# A lower bound that keeps the on-site repulsion, by freezing one spin at a time: one B–H σ bond and one unpaired electron of H₂B···H···SiH₃ with H1 1.17 Å from B and 2.75 Å from Si

The reacting complex H₂B···H···SiH₃, with H1 1.17 Å from B and 2.75 Å from Si, in a straight line. We keep 3 electrons in 3 atom-centred combinations of ROHF/6-31G* orbitals of the doublet, and freeze the other 22. They are 1 = s(H1), 2 = sp(B→H1), 3 = sp(Si). Only the Coulomb integrals (pp|qq) are kept, and the mean field of the others is included in h.

H = Σ h_pq E_pq + ½ Σ (pq|rs) (E_pq E_rs − δ_qr E_ps), where E_pq = a†_p↑ a_q↑ + a†_p↓ a_q↓. It is defined by these rounded integrals, in units of 5 millihartree, with h_pq = h_qp and (pq|rs) = (qp|rs) = (rs|pq). Any others are zero.
h11 = −223, h22 = −181, h33 = −152, h12 = −78, h13 = −16, h23 = 5
(11|11) = 174, (11|22) = 93, (11|33) = 50, (22|22) = 125, (22|33) = 35, (33|33) = 85

Proved bounds are rounded outwards, gaps and percentages come from the printed bounds, and a number after “at most” is rounded up. Means, estimates and other approximate numbers below are rounded one at a time, so a list of them can miss its exact total in the last digit, and one that shows as zero may just be small.

The aim is to bound the lowest energy E of 3 electrons from below, by an argument whose matrices have only one row for each orbital. Write n1 = E_11, T12 = E_12 + E_21 and so on, and |A|² = A†A.

## A trial state

For an upper bound use a Gutzwiller state ψ. Start from the determinant with these molecular orbitals, given as unnormalized combinations of orbitals 1 to 3:
two electrons in (5, 5, 1)
one up electron in (0, −3, 20)
Expand it in occupations of the original orbitals, and multiply each term by g_p for every doubly occupied p, with g = (0.9, 0.8, 0.65).
Summing exactly over its 9 determinants gives, for the occupations and the main hops,
⟨n1⟩ ≈ 1.04, ⟨n2⟩ ≈ 0.96, ⟨n3⟩ ≈ 1.00, ⟨T12⟩ ≈ 1.95, ⟨T13⟩ ≈ 0.28
The one-electron part of H has the mean −714.28 and the repulsion 204.05, both rounded up, so E ≤ −510.23.

## Dropping the fluctuations

Measure the charges from round values near their means, δn = n − (1, 1, 1), and let W = ½ Σ (pp|qq) δn_p δn_q, summed over all p and q. Then
H − W = −370 + 7 n1 + 9.5 n2 − 24.5 n3 − 78 T12 − 16 T13 + 5 T23
Call the matrix of this one-electron operator F. Its eigenvalues, rounded down and checked exactly, are −71.14, −25.07 and 88.2. The Coulomb matrix (pp|qq) is positive definite, so dropping W and filling the lowest levels gives Onsager's bound, E ≥ −370 − 2·71.14 − 25.07 = −537.35.

That is about 27.12 below the upper bound, and ⟨W⟩ in ψ accounts for 24.65 of it, because hopping keeps the charges fluctuating:
⟨δn1²⟩ ≈ 0.42, ⟨δn2²⟩ ≈ 0.42, ⟨δn3²⟩ ≈ 0.02

## How much on-site repulsion can be kept

The next argument can handle on-site terms ½ u_p δn_p², so take as much of them out of W as leaves the rest a sum of squares. Then Σ u_p c_p² can't exceed Σ (pp|qq) c_p c_q for any charges c that add up to zero. The tightest limits from moving one charge between two orbitals, along with the tightest for each orbital, are
u1 + u2 ≤ 113, u2 + u3 ≤ 140
Each unit of u_p gains about ½ ⟨δn_p²⟩, and the estimates here use unrounded values. Equal values can go up to about 55.3, for an estimated gain of 23.8. By this estimate, it is better to spend where the fluctuation is largest for its coefficient in these limits. Within the limits from every possible c, we maximize a weighted sum of the √(u_p + ū), where ū is the limit for equal values. We try weighting by the fluctuations, and then by how fast each u_p raises the next argument's bound, and keep the u with the higher bound. Tuning numerically gives
u = (64, 46, 92), with an estimated gain of 24.0.
The δn add up to zero, so eliminate δn3 from W′ = W − ½ Σ u_p δn_p² and complete the square in each of the others in turn. The weights are about 1.5 and 0.83, both positive, so W′ ≥ 0, and dropping it leaves a Hubbard model.

## Freezing one spin at a time

Let z_p = n_p − 1 and s_pσ = 2 a†_pσ a_pσ − 1, which is ±1. Then ½ u_p z_p² = Δ_p (1 + s_p↑ s_p↓), with Δ = u/4. Following Langer and Mattis, give half of this interaction to each spin. The up electrons then move in a potential ±Δ_p that the down electrons set:
K↑ = Σ M_pq (a†_p↑ a_q↑ − ½ δ_pq), with M_pq = f_pq + δ_pq Δ_p s_p↓,
and likewise for K↓. Off the diagonal, f = F. On it, f_pp = F_pp − u_p z̄_p − μ − v_p, where z̄ = z − δn is roughly the mean of z, and μ is a chemical potential, which is tuned, and usually puts zero between the filled and empty eigenvalues of f, or near a half-filled one. The terms v_p z_p are held back to cancel ones that the squares will produce, so v is adjusted to match those, both before and after the squares are rounded. Take
Δ = (16, 11.5, 23)
z̄ = (0, 0, 0)
μ = −22
v = (−0.5, 0.2, −1.8)
Then f has the diagonal (29.5, 31.3, −0.7). The constant gains tr F + Σ Δ + ½ Σ u z̄² + μ Σ z, and becomes −370 − 8 + 50.5 = −327.5. So
H ≥ K↑ + K↓ − 327.5 − 0.5 z1 + 0.2 z2 − 1.8 z3

For two vectors χ and φ, let C = Σ χ_p a_p↑ and B = Σ (Mφ)_p a_p↑. The s_p↓ commute with every a_q↑, so B†B + BB† is just |Mφ|², and the terms with six fermion operators cancel between these two squares:
|wC + B|² + |wC† − B†|² = w² |χ|² + |Mφ|² + w ([C†, B] + [B†, C])
If the χ and φ run over dual bases, the commutators add up to 4K↑. Since s² = 1, |Mφ|² = φ·Qφ + 2 Σ Δ_p φ_p (fφ)_p s_p↓, where Q = f² + Δ². So, dividing by 4w and adding the two spins,
K↑ + K↓ ≥ −Σ (w |χ|² + φ·Qφ/w)/2 − Σ r_p z_p, with r_p = Δ_p Σ φ_p (fφ)_p/w,
where the unlabelled sums run over the basis, and each member has its own w > 0. Call the first sum the cost. The lower triangle of Q, rounded, is
1: 7466
2: −4822, 7221
3: −851, 1401, 810

## Choosing the basis

The simplest choice makes χ = φ each orbital in turn, with w = √Q_pp. The cost is then about 86.4 + 85.0 + 28.5 = 199.9, which would give about −527.4 if the terms in z still cancelled. That wastes the off-diagonal part of Q. Replacing the basis vector φ⁽ᵏ⁾ by φ⁽ᵏ⁾ − x φ⁽ʲ⁾, and χ⁽ʲ⁾ by χ⁽ʲ⁾ + x χ⁽ᵏ⁾, keeps the bases dual. To second order it is best at x = Q_jk/(w_j (w_j + w_k)), where it gains Q_jk²/(2 w_j w_k (w_j + w_k)). These are the pairs with a Q_jk that is not rounded to zero, or the twelve largest if there are more, worked out from the unrounded Q.

| j, k | x | estimated gain |
| --- | --- | --- |
| 1, 2 | −0.33 | 9.24 |
| 1, 3 | −0.09 | 1.28 |
| 2, 3 | 0.15 | 3.58 |

No basis can bring the cost below the trace of √Q, which is about 184.9. That is reached when Σ w χχᵀ = √Q, so take the χ from completing squares in √Q, which to first order gives the x above. We choose the basis before the last adjustment of v, and so with a Q slightly different from the one shown. The dual vectors φ form a triangular matrix. Round it to one decimal, move entries below its diagonal by 0.1 where that lowers the cost, and drop those that gain almost nothing. The χ are then the exact duals of the φ, and are shown rounded. Each w is near √(φ·Qφ/|χ|²), and each cost (w |χ|² + φ·Qφ/w)/2 is rounded up.

| φ | χ | φ·Qφ | w | cost |
| --- | --- | --- | --- | --- |
| (1, 0, 0) | (1, −0.4, −0.08) | 7466.3 | 80 | 93.33 |
| (0.4, 1, 0) | (0, 1, 0.2) | 4557.6 | 66 | 68.85 |
| (0, −0.2, 1) | (0, 0, 1) | 539 | 23 | 23.22 |

They give r ≈ (−0.52, 0.14, −1.70). Since |z_p| ≤ 1, what is left of Σ (v_p − r_p) z_p is at least −0.18. Hence
E ≥ −327.5 − 93.33 − 68.85 − 23.22 − 0.18 = −513.08
which closes 89% of the gap between Onsager's bound and the upper bound.
In measuring how fast each u_p raises the bound, we had also evaluated u = (64, 47, 92), which with unrounded squares gives about −512.20 (computed, not proved).

## Where the slack is

The lower bound is at most 2.85 below the upper bound. Evaluating each nonnegative part in ψ shows where that slack lies.

| part | slack |
| --- | --- |
| W′, the repulsion that was dropped | 0.64 |
| the squares of the first row | 0.43 |
| the squares of the second row | 0.57 |
| the squares of the third row | 1.02 |
| rounding, and the leftover terms in z | 0.20 |
| rounding of the total and of the rows above | −0.01 |

## Result

So −513.08 ≤ E ≤ −510.23 is proved for this Hamiltonian. The window is 2.85 wide (about 14 millihartree). Diagonalizing in floating point gives E ≈ −510.33, which isn't part of the proof.

# The same method for the π electrons of methyl vinyl ketone with its C3–C4 bond stretched to 1.70 Å

Methyl vinyl ketone (C₄H₆O, SMILES C=CC(C)=O, with its heavy atoms numbered from the left), with its C3–C4 bond stretched from 1.51 to 1.70 Å. Bond lengths in Å: C1–C2 1.33; C3–O 1.21. We keep 4 electrons in 4 atom-centred combinations of RHF/6-31G orbitals, and freeze the other 34. They are 1 = p(C1), 2 = p(C2), 3 = p(C3), 4 = p(O). Only the Coulomb integrals (pp|qq) are kept, and the mean field of the others is included in h.

H = Σ h_pq E_pq + ½ Σ (pq|rs) (E_pq E_rs − δ_qr E_ps), where E_pq = a†_p↑ a_q↑ + a†_p↓ a_q↓. It is defined by these rounded integrals, in units of 10 millihartree, with h_pq = h_qp and (pq|rs) = (qp|rs) = (rs|pq). Any others are zero.
h11 = −107, h22 = −121, h33 = −127, h44 = −147, h12 = −15, h13 = 1, h14 = −1, h23 = −12, h24 = 2, h34 = −18
(11|11) = 61, (11|22) = 33, (11|33) = 20, (11|44) = 18, (22|22) = 63, (22|33) = 31, (22|44) = 21, (33|33) = 65, (33|44) = 37, (44|44) = 81

The aim is to bound the lowest energy E of 4 electrons from below, by an argument whose matrices have only one row for each orbital.

## A trial state

For an upper bound use a Gutzwiller state ψ. Start from the determinant with these molecular orbitals, given as unnormalized combinations of orbitals 1 to 4:
two electrons in each of (−1, 0, 5, 10) and (10, 7, 2, 0)
Expand it in occupations of the original orbitals, and multiply each term by g_p for every doubly occupied p, with g = (0.4, 1, 0.9, 0.5).
Summing exactly over its 36 determinants gives, for the occupations and the main hops,
⟨n1⟩ ≈ 0.94, ⟨n2⟩ ≈ 1.02, ⟨n3⟩ ≈ 0.79, ⟨n4⟩ ≈ 1.25, ⟨T12⟩ ≈ 1.76, ⟨T23⟩ ≈ 0.45, ⟨T34⟩ ≈ 1.77
The one-electron part of H has the mean −571.349 and the repulsion 182.818, both rounded up, so E ≤ −388.53.

## Dropping the fluctuations

Measure the charges from round values near their means, δn = n − (0.9, 1, 0.8, 1.3), and let W = ½ Σ (pp|qq) δn_p δn_q, summed over all p and q. Then
H − W = −301.19 − 10.2 n1 − 7.7 n2 − 10.4 n3 − 15.4 n4 − 15 T12 + T13 − T14 − 12 T23 + 2 T24 − 18 T34
Its eigenvalues, rounded down and checked exactly, are −33.94, −22.93, −1.88 and 15.03. The Coulomb matrix (pp|qq) is positive definite, so dropping W and filling the lowest levels gives Onsager's bound, E ≥ −301.19 − 2·33.94 − 2·22.93 = −414.93.

That is about 26.40 below the upper bound, and ⟨W⟩ in ψ accounts for 20.86 of it, because hopping keeps the charges fluctuating:
⟨δn1²⟩ ≈ 0.29, ⟨δn2²⟩ ≈ 0.31, ⟨δn3²⟩ ≈ 0.33, ⟨δn4²⟩ ≈ 0.32

## How much on-site repulsion can be kept

The next argument can handle on-site terms ½ u_p δn_p², so take as much of them out of W as leaves the rest a sum of squares. Then Σ u_p c_p² can't exceed Σ (pp|qq) c_p c_q for any charges c that add up to zero. The tightest limits from moving one charge between two orbitals, along with the tightest for each orbital, are
u1 + u2 ≤ 58, u2 + u3 ≤ 66, u3 + u4 ≤ 72
W is smallest on a pattern of charges near c = (−2, 3, −2, 1), which gives the limit 4 u1 + 9 u2 + 4 u3 + u4 ≤ 450.
Equal values can go up to about 25.0, for an estimated gain of 15.6. Tuning numerically gives
u = (32, 17, 22, 41), with an estimated gain of 17.4.
With these values, the rest of W is smallest on a pattern of charges near c = (1, −1, 1, −1), which gives the limit u1 + u2 + u3 + u4 ≤ 114.
The δn add up to zero, so eliminate δn4 from W′ = W − ½ Σ u_p δn_p² and complete the square in each of the others in turn. The weights are about 17, 4.5 and 0.69, all positive, so W′ ≥ 0, and dropping it leaves a Hubbard model.

## Freezing one spin at a time

Take
Δ = (8, 4.25, 5.5, 10.25)
z̄ = (−0.1, 0, −0.2, 0.3)
μ = −12
v = (1.2, −0.1, 1.4, −4.2)
Then f has the diagonal (3.8, 4.4, 4.6, −11.5). The constant gains tr F + Σ Δ + ½ Σ u z̄² + μ Σ z, and becomes −301.19 − 43.7 + 28 + 2.445 = −314.445. So
H ≥ K↑ + K↓ − 314.445 + 1.2 z1 − 0.1 z2 + 1.4 z3 − 4.2 z4

The lower triangle of Q, rounded, is
1: 305
2: −137, 410
3: 206, −159, 520
4: −40, 217, 99, 566

## Choosing the basis

The simplest choice makes χ = φ each orbital in turn, with w = √Q_pp. The cost is then about 17.5 + 20.3 + 22.8 + 23.8 = 84.4, which would give about −398.8 if the terms in z still cancelled. That wastes the off-diagonal part of Q. These are the pairs with a Q_jk that is not rounded to zero, or the twelve largest if there are more, worked out from the unrounded Q.

| j, k | x | estimated gain |
| --- | --- | --- |
| 1, 2 | −0.21 | 0.70 |
| 1, 3 | 0.29 | 1.33 |
| 1, 4 | −0.06 | 0.05 |
| 2, 3 | −0.18 | 0.64 |
| 2, 4 | 0.24 | 1.11 |
| 3, 4 | 0.09 | 0.19 |

No basis can bring the cost below the trace of √Q, which is about 79.9. That is reached when Σ w χχᵀ = √Q, so take the χ from completing squares in √Q, which to first order gives the x above.

| φ | χ | φ·Qφ | w | cost |
| --- | --- | --- | --- | --- |
| (1, 0, 0, 0) | (1, −0.2, 0.34, −0.09) | 305.4 | 16 | 18.86 |
| (0.2, 1, 0, 0) | (0, 1, −0.2, 0.26) | 367.8 | 18 | 20.19 |
| (−0.3, 0.2, 1, 0) | (0, 0, 1, 0.2) | 393.32 | 19 | 20.24 |
| (0.1, −0.3, −0.2, 1) | (0, 0, 0, 1) | 430.2 | 21 | 20.75 |

They give r ≈ (1.171, −0.062, 1.347, −4.198). Since |z_p| ≤ 1, what is left of Σ (v_p − r_p) z_p is at least −0.13. Hence
E ≥ −314.445 − 18.86 − 20.19 − 20.24 − 20.75 − 0.13 = −394.615
which closes 77% of the gap between Onsager's bound and the upper bound.

## Where the slack is

The lower bound is at most 6.09 below the upper bound.

| part | slack |
| --- | --- |
| W′, the repulsion that was dropped | 3.44 |
| the squares of the first row | 0.21 |
| the squares of the second row | 0.80 |
| the squares of the third row | 0.58 |
| the squares of the fourth row | 0.91 |
| rounding, and the leftover terms in z | 0.14 |
| rounding of the total and of the rows above | 0.01 |

## Result

So, rounding outwards, −394.62 ≤ E ≤ −388.53 is proved for this Hamiltonian. The window is 6.09 wide (about 61 millihartree). Diagonalizing in floating point gives E ≈ −388.72, which isn't part of the proof.

# The same method for 6 electrons in 5 orbitals of [H···H···SiH₃]⁻ with H1 0.89 Å from H2 and 1.86 Å from Si

The reacting complex [H···H···SiH₃]⁻, with H1 0.89 Å from H2 and 1.86 Å from Si, in a straight line. Bond lengths in Å: Si–H4 1.46. We keep 6 electrons in 5 atom-centred combinations of RHF/def2-SVP orbitals, and freeze the other 14. They are 1 = sp(Si→H4), 2 = s(H4), 3 = s(H1), 4 = sp(Si→H1), 5 = s(H2). Only the Coulomb integrals (pp|qq) and the larger exchange integrals (pq|pq) are kept, and the mean field of the others is included in h.

H = Σ h_pq E_pq + ½ Σ (pq|rs) (E_pq E_rs − δ_qr E_ps), where E_pq = a†_p↑ a_q↑ + a†_p↓ a_q↓. It is defined by these rounded integrals, in units of 10 millihartree, with h_pq = h_qp and (pq|rs) = (qp|rs) = (rs|pq). Any others are zero.
h11 = −143, h22 = −154, h33 = −177, h44 = −157, h55 = −145, h12 = −28, h13 = −1, h14 = −4, h15 = 1, h23 = −1, h24 = −6, h25 = −1, h34 = −23, h35 = −28, h45 = 5
(11|11) = 44, (11|22) = 38, (11|33) = 25, (11|44) = 36, (11|55) = 17, (22|22) = 76, (22|33) = 20, (22|44) = 28, (22|55) = 14, (33|33) = 84, (33|44) = 35, (33|55) = 44, (44|44) = 44, (44|55) = 22, (55|55) = 69
(14|14) = 4

The aim is to bound the lowest energy E of 6 electrons from below, by an argument whose matrices have only one row for each orbital.

## A trial state

For an upper bound use a Gutzwiller state ψ. Start from the determinant with these molecular orbitals, given as unnormalized combinations of orbitals 1 to 5:
two electrons in each of (41, 50, −1, 0, 1), (0, 1, 18, 50, −9) and (0, 1, 31, −2, 50)
Expand it in occupations of the original orbitals, and multiply each term by g_p for every doubly occupied p, with g = (0.85, 0.8, 0.85, 0.75, 0.7).
Summing exactly over its 100 determinants gives, for the occupations and the main hops,
⟨n1⟩ ≈ 0.86, ⟨n2⟩ ≈ 1.14, ⟨n3⟩ ≈ 0.95, ⟨n4⟩ ≈ 1.67, ⟨n5⟩ ≈ 1.38, ⟨T12⟩ ≈ 1.94, ⟨T14⟩ ≈ −0.01, ⟨T24⟩ ≈ 0.05, ⟨T34⟩ ≈ 1.17, ⟨T35⟩ ≈ 1.57, ⟨T45⟩ ≈ −0.89
The one-electron part of H has the mean −1058.955 and the repulsion 456.825, both rounded up, so E ≤ −602.13.

## Dropping the fluctuations

Measure the charges from round values near their means, δn = n − (0.9, 1.1, 0.9, 1.7, 1.4), and let W = ½ Σ (pp|qq) δn_p δn_q, summed over all p and q. Each exchange integral contributes ½ (pq|pq)(T_pq² − n_p − n_q) to H. Centre its square in the same way, and let
X = 2 T14²
Then
H − W − X = −618.46 + 21.9 n1 + 11 n2 + 22.2 n3 + 19.3 n4 + 24.8 n5 − 28 T12 − T13 − 4 T14 + T15 − T23 − 6 T24 − T25 − 23 T34 − 28 T35 + 5 T45
Its eigenvalues, rounded down and checked exactly, are −16.77, −7.92, 17.6, 44.9 and 61.37. The Coulomb matrix (pp|qq) is positive definite, so dropping W and X and filling the lowest levels gives Onsager's bound, E ≥ −618.46 − 2·16.77 − 2·7.92 + 2·17.6 = −632.64.

That is about 30.51 below the upper bound, and ⟨W⟩ in ψ accounts for 25.15 of it, because hopping keeps the charges fluctuating:
⟨δn1²⟩ ≈ 0.40, ⟨δn2²⟩ ≈ 0.40, ⟨δn3²⟩ ≈ 0.42, ⟨δn4²⟩ ≈ 0.25, ⟨δn5²⟩ ≈ 0.35

## How much on-site repulsion can be kept

The next argument can handle on-site terms ½ u_p δn_p², so take as much of them out of W as leaves the rest a sum of squares. Then Σ u_p c_p² can't exceed Σ (pp|qq) c_p c_q for any charges c that add up to zero. The tightest limits from moving one charge between two orbitals, along with the tightest for each orbital, are
u1 + u2 ≤ 44, u1 + u4 ≤ 16, u2 + u4 ≤ 64, u3 + u4 ≤ 58, u3 + u5 ≤ 65
W is smallest on a pattern of charges near c = (4, −1, 1, −4, 0), which gives the limit 16 u1 + u2 + u3 + 16 u4 ≤ 216.
Equal values can go up to about 6.1, for an estimated gain of 5.6. Tuning numerically gives
u = (0, 41, 25, 6, 36), with an estimated gain of 20.6.
With these values, the rest of W is smallest on a pattern of charges near c = (3, −1, 3, −3, −2), which gives the limit 9 u1 + u2 + 9 u3 + 9 u4 + 4 u5 ≤ 480.
The δn add up to zero, so eliminate δn5 from W′ = W − ½ Σ u_p δn_p² and complete the square in each of the others in turn. The weights are about 22, 1.4, 1.0 and 0.73, all positive, so W′ ≥ 0, and dropping it leaves a Hubbard model.

## Freezing one spin at a time

Take
Δ = (0, 10.25, 6.25, 1.5, 9)
z̄ = (−0.1, 0.1, −0.1, 0.7, 0.4)
μ = 29
v = (0, −2.2, 0.2, −0.8, −4.2)
Then f has the diagonal (−7.1, −19.9, −4.5, −13.1, −14.4). The constant gains tr F + Σ Δ + ½ Σ u z̄² + μ Σ z, and becomes −618.46 + 99.2 + 27 + 4.68 + 29 = −458.58. So
H ≥ K↑ + K↓ − 458.58 − 2.2 z2 + 0.2 z3 − 0.8 z4 − 4.2 z5

The lower triangle of Q, rounded, is
1: 852
2: 780, 1323
3: 104, 218, 1374
4: 277, 328, 275, 780
5: 15, 4, 414, 509, 1099

## Choosing the basis

The simplest choice makes χ = φ each orbital in turn, with w = √Q_pp. The cost is then about 29.2 + 36.4 + 37.1 + 27.9 + 33.2 = 163.8, which would give about −622.4 if the terms in z still cancelled. That wastes the off-diagonal part of Q. These are the pairs with a Q_jk that is not rounded to zero, or the twelve largest if there are more, worked out from the unrounded Q.

| j, k | x | estimated gain |
| --- | --- | --- |
| 1, 2 | 0.41 | 4.37 |
| 1, 3 | 0.05 | 0.07 |
| 1, 4 | 0.17 | 0.82 |
| 1, 5 | 0.01 | 0.00 |
| 2, 3 | 0.08 | 0.24 |
| 2, 4 | 0.14 | 0.82 |
| 2, 5 | 0.00 | 0.00 |
| 3, 4 | 0.11 | 0.56 |
| 3, 5 | 0.16 | 0.99 |
| 4, 5 | 0.30 | 2.29 |

No basis can bring the cost below the trace of √Q, which is about 153.0. That is reached when Σ w χχᵀ = √Q, so take the χ from completing squares in √Q, which to first order gives the x above.

| φ | χ | φ·Qφ | w | cost |
| --- | --- | --- | --- | --- |
| (1, 0, 0, 0, 0) | (1, 0.5, 0.05, 0.155, 0.002) | 852.4 | 26 | 32.99 |
| (−0.5, 1, 0, 0, 0) | (0, 1, 0.1, 0.11, −0.057) | 756 | 27 | 27.85 |
| (0, −0.1, 1, 0, 0) | (0, 0, 1, 0.1, 0.13) | 1343.9 | 36 | 37.15 |
| (−0.1, −0.1, −0.1, 1, 0) | (0, 0, 0, 1, 0.3) | 661.5 | 25 | 26.86 |
| (0, 0.1, −0.1, −0.3, 1) | (0, 0, 0, 0, 1) | 801.9 | 28 | 28.32 |

They give r ≈ (0.000, −2.262, 0.258, −0.759, −4.243). Since |z_p| ≤ 1, what is left of Σ (v_p − r_p) z_p is at least −0.21. Hence
E ≥ −458.58 − 32.99 − 27.85 − 37.15 − 26.86 − 28.32 − 0.21 = −611.96
which closes 68% of the gap between Onsager's bound and the upper bound.

## Where the slack is

The lower bound is at most 9.83 below the upper bound.

| part | slack |
| --- | --- |
| W′, the repulsion that was dropped | 4.57 |
| X, the exchange squares | 2.18 |
| the squares of the first row | 0.67 |
| the squares of the second row | 0.61 |
| the squares of the third row | 0.23 |
| the squares of the fourth row | 0.75 |
| the squares of the fifth row | 0.59 |
| rounding, and the leftover terms in z | 0.22 |
| rounding of the total and of the rows above | 0.01 |

## Result

So −611.96 ≤ E ≤ −602.13 is proved for this Hamiltonian. The window is 9.83 wide (about 98 millihartree). Diagonalizing in floating point gives E ≈ −602.26, which isn't part of the proof.